Adsorbed layer on the centred rectangular lattice, with a hard core, V₃, V₄, V₅ and V₆

The infinite centred rectangular lattice consists of the integer points (x, y) with x + y even, with metric R² = x² + 2y². Each site has an occupation n = 0 or 1, and H = Σ V nᵢnⱼ, counting each pair once, with couplings labelled by symmetry class. No two particles may form a pair of class 1 or 2. The particles model adatoms on the long-bridge sites of a bcc(110) face, ignoring any lower symmetry of the substrate.

class | R² | example | pairs per site
1 | 3 | (0,0) to (1,1) | 2
2 | 4 | (0,0) to (2,0) | 1
3 | 8 | (0,0) to (0,2) | 1
4 | 11 | (0,0) to (3,1) | 2
5 | 12 | (0,0) to (2,2) | 2
6 | 16 | (0,0) to (4,0) | 1

Bound the least energy per site E₀ at each coverage θ from 0 to close packing, for (V₃, V₄, V₅, V₆) = (20, 7, 15, −9), (12, 7, 6, 2), (6, 4, 4, 1), (3, 2, 2, 2), (10, 7, 3, 2), (12, 5, 2, 3), (3, 2, 1, 2), (4, 2, −1, 2) and (−12, 8, −5, 6).

With spatial averages θ = ⟨n⟩ and P = ⟨nᵢnⱼ⟩, the energy per site is E = V₃P₃ + 2V₄P₄ + 2V₅P₅ + V₆P₆. An inequality that holds in every state of a small cluster can be averaged over all the cluster's symmetry images. That makes it a linear constraint on these moments in any configuration, periodic or not. Below, a, b, c, … are the values on a cluster's sites, in order, and brackets give the classes of their pairs. Coexisting domains of two structures attain the chord between their points (θ, E). Kanamori's method proves a chord to be E₀ by writing E minus the chord as a sum of nonnegative terms.

For (20, 7, 15, −9), E = 20P₃ + 14P₄ + 30P₅ − 9P₆. A search of periodic cells suggests these structures, with moments (θ, P₃, P₄, P₅, P₆):
I: the empty lattice; (0, 0, 0, 0, 0); E = 0
II: particles only where 3x − y ≡ 0 mod 12 (6-site cell); (1/6, 0, 0, 0, 1/6); E = −3/2
III: particles only where x ≡ 0 mod 4 (4-site cell); (1/4, 1/4, 0, 0, 1/4); E = 11/4
IV: particles only where x ≡ 0 mod 3 (3-site cell); (1/3, 1/3, 1/3, 0, 0); E = 34/3

On the triangle a (0,0), b (4,0), c (1,1) [ac excluded; bc in class 4; ab in 6], the integer N = a−b+c has ⟨N⟩ = θ and ⟨N²⟩ = 3θ − 2P₄ − 2P₆, so N(N−1) ≥ 0 gives L₁ = θ − P₄ − P₆ ≥ 0.
Chord I–II is exact, as E + 9θ = 9L₁ + 20P₃ + 23P₄ + 30P₅ ≥ 0.
On the 6-site cluster a (0,0), b (2,0), c (−1,1), d (1,1), e (0,2), f (2,2) [ab, ac, ad, bd, cd, ce, de, df, ef excluded; ae, bf in 3; bc, cf in 4; af, be in 5], N = a+b+c+d+e+f has ⟨N⟩ = 6θ and ⟨N²⟩ = 6θ + 4P₃ + 4P₄ + 4P₅, so (N−1)(N−2) ≥ 0 gives L₂ = 1 − 6θ + 2P₃ + 2P₄ + 2P₅ ≥ 0.
Chord II–III is exact, as E − (51θ − 10) = 9L₁ + 10L₂ + 3P₄ + 10P₅ ≥ 0.
On (0,0), (0,2) [in class 3], L₃ = ⟨b(1−a)⟩ = θ − P₃ ≥ 0.
On a (0,0), b (2,0), c (−1,1), d (1,1), e (0,2) [ab, ac, ad, bd, cd, ce, de excluded; ae in 3; bc in 4; be in 5], N = a+b+c+d+e has ⟨N⟩ = 5θ and ⟨N²⟩ = 5θ + 2P₃ + 2P₄ + 2P₅, so (N−1)(N−2) ≥ 0 gives L₄ = 1 − 5θ + P₃ + P₄ + P₅ ≥ 0.
Chord III–IV is exact, as E − (103θ − 23) = 9L₁ + 3L₃ + 23L₄ + 7P₅ ≥ 0.
On (1,−1), (0,0), (3,1) [ab excluded; bc in 4; ac in 5], (a+b−c)(a+b−c−1) ≥ 0 gives L₅ = θ − P₄ − P₅ ≥ 0.
Also 1/3 − θ = (1/3)L₃ + (1/3)L₄ + (1/3)L₅, so IV is close-packed.

So at chemical potential μ the ground state has θ = 1/6 for −9 < μ < 51 and θ = 1/4 for 51 < μ < 103. A linear program at fixed θ also bounds E₀, starting from the range that the one-site moment leaves each term alone (Fréchet's inequalities). The table gives its bound at the θ of II, III and IV as larger clusters are admitted, and the worst gap there, relative to |E| = 34/3 of IV.

θ | 1/6 | 1/4 | 1/3 | gap
each term alone (Fréchet) | −3/2 | −9/4 | −3 | 126%
plus L on ≤ 3 sites | −3/2 | −9/4 | −3 | 126%
plus L on ≤ 5 sites | −3/2 | 11/4 | 34/3 | 0
plus L on ≤ 6 sites | −3/2 | 11/4 | 34/3 | 0

For (12, 7, 6, 2), E = 12P₃ + 14P₄ + 12P₅ + 2P₆. The candidates are:
I: θ = 0, E = 0
V: particles only where x + 2y ≡ 0 mod 7 (7-site cell); (1/7, 0, 0, 0, 0); E = 0
II: θ = 1/6, E = 1/3
VI: particles only where 2x + y ≡ 0 mod 5 (5-site cell); (1/5, 0, 1/10, 0, 0); E = 7/5
VII: particles only where 3x − y ≡ 0 mod 8 (4-site cell); (1/4, 0, 1/8, 1/8, 0); E = 13/4
IV: θ = 1/3, E = 26/3

Chord I–V is exact, as E = 12P₃ + 14P₄ + 12P₅ + 2P₆ ≥ 0.
On a (0,0), b (2,0), c (−1,1), d (1,1), e (3,1), f (0,2), g (2,2) [ab, ac, ad, bd, be, cd, cf, de, df, dg, eg, fg excluded; af, bg in 3; ae, bc, cg, ef in 4; ag, bf in 5; ce in 6], N = a+b+c+d+e+f+g has ⟨N⟩ = 7θ and ⟨N²⟩ = 7θ + 4P₃ + 8P₄ + 4P₅ + 2P₆, so (N−1)(N−2) ≥ 0 gives L₆ = 1 − 7θ + 2P₃ + 4P₄ + 2P₅ + P₆ ≥ 0.
Chord V–II is exact, as E − (14θ − 2) = 2L₆ + 8P₃ + 6P₄ + 8P₅ ≥ 0.
Chord II–VI is exact, as E − (32θ − 5) = 3L₂ + 2L₆ + 2P₃ + 2P₅ ≥ 0.
Chord VI–VII is exact, as E − (37θ − 6) = 5L₂ + L₆ + P₆ ≥ 0.
On a (−2,0), b (0,0), c (2,0), d (−1,1), e (1,1) [ab, ad, bc, bd, be, ce, de excluded; ae, cd in 4; ac in 6], N = a+b+c+d+e has ⟨N⟩ = 5θ and ⟨N²⟩ = 5θ + 4P₄ + 2P₆, so (N−1)(N−2) ≥ 0 gives L₇ = 1 − 5θ + 2P₄ + P₆ ≥ 0.
Chord VII–IV is exact, as E − (65θ − 13) = 12L₄ + L₇ + P₆ ≥ 0.
So θ = 1/7 for 0 < μ < 14, θ = 1/6 for 14 < μ < 32, θ = 1/5 for 32 < μ < 37 and θ = 1/4 for 37 < μ < 65. At θ = 1/3 the linear program's bound, with Fréchet's inequalities always kept, drops from 26/3 to 20/3 without L₄ and 8 without L₇. No other single L matters there.

For (6, 4, 4, 1), E = 6P₃ + 8P₄ + 8P₅ + P₆. The candidates are:
I: θ = 0, E = 0
V: θ = 1/7, E = 0
II: θ = 1/6, E = 1/6
III: θ = 1/4, E = 7/4
IV: θ = 1/3, E = 14/3

Chord I–V is exact, as E = 6P₃ + 8P₄ + 8P₅ + P₆ ≥ 0.
Chord V–II is exact, as E − (7θ − 1) = L₆ + 4P₃ + 4P₄ + 6P₅ ≥ 0.
Chord II–III is exact, as E − (19θ − 3) = 2L₂ + L₆ + 2P₅ ≥ 0.
Chord III–IV is exact, as E − (35θ − 7) = 6L₄ + L₇ + 2P₅ ≥ 0.
So θ = 1/7 for 0 < μ < 7, θ = 1/6 for 7 < μ < 19 and θ = 1/4 for 19 < μ < 35. At θ = 1/3 the linear program's bound drops from 14/3 to 11/3 without L₄. No other single L matters there.

For (3, 2, 2, 2), E = 3P₃ + 4P₄ + 4P₅ + 2P₆. The candidates are:
I: θ = 0, E = 0
V: θ = 1/7, E = 0
VI: θ = 1/5, E = 2/5
VII: θ = 1/4, E = 1
IV: θ = 1/3, E = 7/3

Chord I–V is exact, as E = 3P₃ + 4P₄ + 4P₅ + 2P₆ ≥ 0.
Chord V–VI is exact, as E − (7θ − 1) = L₆ + P₃ + 2P₅ + P₆ ≥ 0.
On a (−2,0), b (0,0), c (2,0), d (−1,1), e (1,1), f (0,2) [ab, ad, bc, bd, be, ce, de, df, ef excluded; bf in 3; ae, cd in 4; af, cf in 5; ac in 6], N = a+b+c+d+e+f has ⟨N⟩ = 6θ and ⟨N²⟩ = 6θ + 2P₃ + 4P₄ + 4P₅ + 2P₆, so (N−1)(N−2) ≥ 0 gives L₈ = 1 − 6θ + P₃ + 2P₄ + 2P₅ + P₆ ≥ 0.
Chord VI–VII is exact, as E − (12θ − 2) = L₂ + L₈ + P₆ ≥ 0.
Chord VII–IV is exact, as E − (16θ − 3) = 2L₄ + L₈ + P₆ ≥ 0.
So θ = 1/7 for 0 < μ < 7, θ = 1/5 for 7 < μ < 12 and θ = 1/4 for 12 < μ < 16.

For (10, 7, 3, 2), E = 10P₃ + 14P₄ + 6P₅ + 2P₆. The candidates are:
I: θ = 0, E = 0
V: θ = 1/7, E = 0
II: θ = 1/6, E = 1/3
VIII: particles only at (0,0), with periods (2,2), (2,−2) (4-site cell); (1/4, 0, 0, 1/4, 1/4); E = 2
IV: θ = 1/3, E = 8

Chord I–V is exact, as E = 10P₃ + 14P₄ + 6P₅ + 2P₆ ≥ 0.
Chord V–II is exact, as E − (14θ − 2) = 2L₆ + 6P₃ + 6P₄ + 2P₅ ≥ 0.
Chord II–VIII is exact, as E − (20θ − 3) = L₁ + 3L₆ + 4P₃ + 3P₄ ≥ 0.
Chord VIII–IV is exact, as E − (72θ − 16) = 4L₁ + 10L₄ + 4L₅ + 6L₇ ≥ 0.
So θ = 1/7 for 0 < μ < 14, θ = 1/6 for 14 < μ < 20 and θ = 1/4 for 20 < μ < 72. At θ = 1/3 the linear program's bound drops from 8 to 22/3 without L₁, 20/3 without L₅ and 16/3 without L₇. No other single L matters there.

For (12, 5, 2, 3), E = 12P₃ + 10P₄ + 4P₅ + 3P₆. The candidates are:
I: θ = 0, E = 0
V: θ = 1/7, E = 0
IX: particles only where 5x − y ≡ 0 mod 12 (6-site cell); (1/6, 0, 0, 1/12, 0); E = 1/3
VIII: θ = 1/4, E = 7/4
IV: θ = 1/3, E = 22/3

Chord I–V is exact, as E = 12P₃ + 10P₄ + 4P₅ + 3P₆ ≥ 0.
Chord V–IX is exact, as E − (14θ − 2) = 2L₆ + 8P₃ + 2P₄ + P₆ ≥ 0.
On a (−2,0), b (0,0), c (2,0), d (0,2) [ab, bc excluded; bd in 3; ad, cd in 5; ac in 6], N = a+b+c−d has ⟨N⟩ = 2θ and ⟨N²⟩ = 4θ − 2P₃ − 4P₅ + 2P₆, so N(N−1) ≥ 0 gives L₉ = θ − P₃ − 2P₅ + P₆ ≥ 0.
Chord IX–VIII is exact, as E − (17θ − 5/2) = (5/2)L₆ + (1/2)L₉ + (15/2)P₃ ≥ 0.
Chord VIII–IV is exact, as E − (67θ − 15) = 15L₄ + 5L₅ + 3L₉ ≥ 0.
So θ = 1/7 for 0 < μ < 14, θ = 1/6 for 14 < μ < 17 and θ = 1/4 for 17 < μ < 67.

For (3, 2, 1, 2), E = 3P₃ + 4P₄ + 2P₅ + 2P₆. The candidates are:
I: θ = 0, E = 0
V: θ = 1/7, E = 0
VII: θ = 1/4, E = 3/4
IV: θ = 1/3, E = 7/3

Chord I–V is exact, as E = 3P₃ + 4P₄ + 2P₅ + 2P₆ ≥ 0.
Chord V–VII is exact, as E − (7θ − 1) = L₆ + P₃ + P₆ ≥ 0.
Chord VII–IV is exact, as E − (19θ − 4) = 4L₄ + L₉ + P₆ ≥ 0.
So θ = 1/7 for 0 < μ < 7 and θ = 1/4 for 7 < μ < 19.

For (4, 2, −1, 2), E = 4P₃ + 4P₄ − 2P₅ + 2P₆. The candidates are:
I: θ = 0, E = 0
IX: θ = 1/6, E = −1/6
VIII: θ = 1/4, E = 0
IV: θ = 1/3, E = 8/3

Chord I–IX is exact, as E + θ = L₉ + 5P₃ + 4P₄ + P₆ ≥ 0.
Chord IX–VIII is exact, as E − (2θ − 1/2) = (1/2)L₆ + (3/2)L₉ + (9/2)P₃ + 2P₄ ≥ 0.
Chord VIII–IV is exact, as E − (32θ − 8) = 2L₁ + 4L₄ + 6L₅ + 4L₇ ≥ 0.
So θ = 1/6 for −1 < μ < 2 and θ = 1/4 for 2 < μ < 32. At θ = 1/3 the linear program's bound drops from 8/3 to 7/3 without L₁. No other single L matters there.

For (−12, 8, −5, 6), E = −12P₃ + 16P₄ − 10P₅ + 6P₆. The candidates are:
I: θ = 0, E = 0
X: particles only where x ≡ 0 mod 5 (5-site cell); (1/5, 1/5, 0, 0, 0); E = −12/5
III: θ = 1/4, E = −3/2
IV: θ = 1/3, E = 4/3

Chord I–X is exact, as E + 12θ = 7L₃ + 5L₉ + 16P₄ + P₆ ≥ 0.
On (0,0), (2,0), (0,2) [ab excluded; ac in 3; bc in 5], (a+b−c)(a+b−c−1) ≥ 0 gives L₁₀ = θ − P₃ − P₅ ≥ 0.
Chord X–III is exact, as E − (18θ − 6) = 6L₇ + 12L₁₀ + 4P₄ + 2P₅ ≥ 0.
Chord III–IV is exact, as E − (34θ − 10) = 4L₁ + 10L₇ + 12L₁₀ + 2P₅ ≥ 0.
So θ = 1/5 for −12 < μ < 18 and θ = 1/4 for 18 < μ < 34.

The searches whose results were kept took 0.06 s, with candidate clusters and inequalities already listed.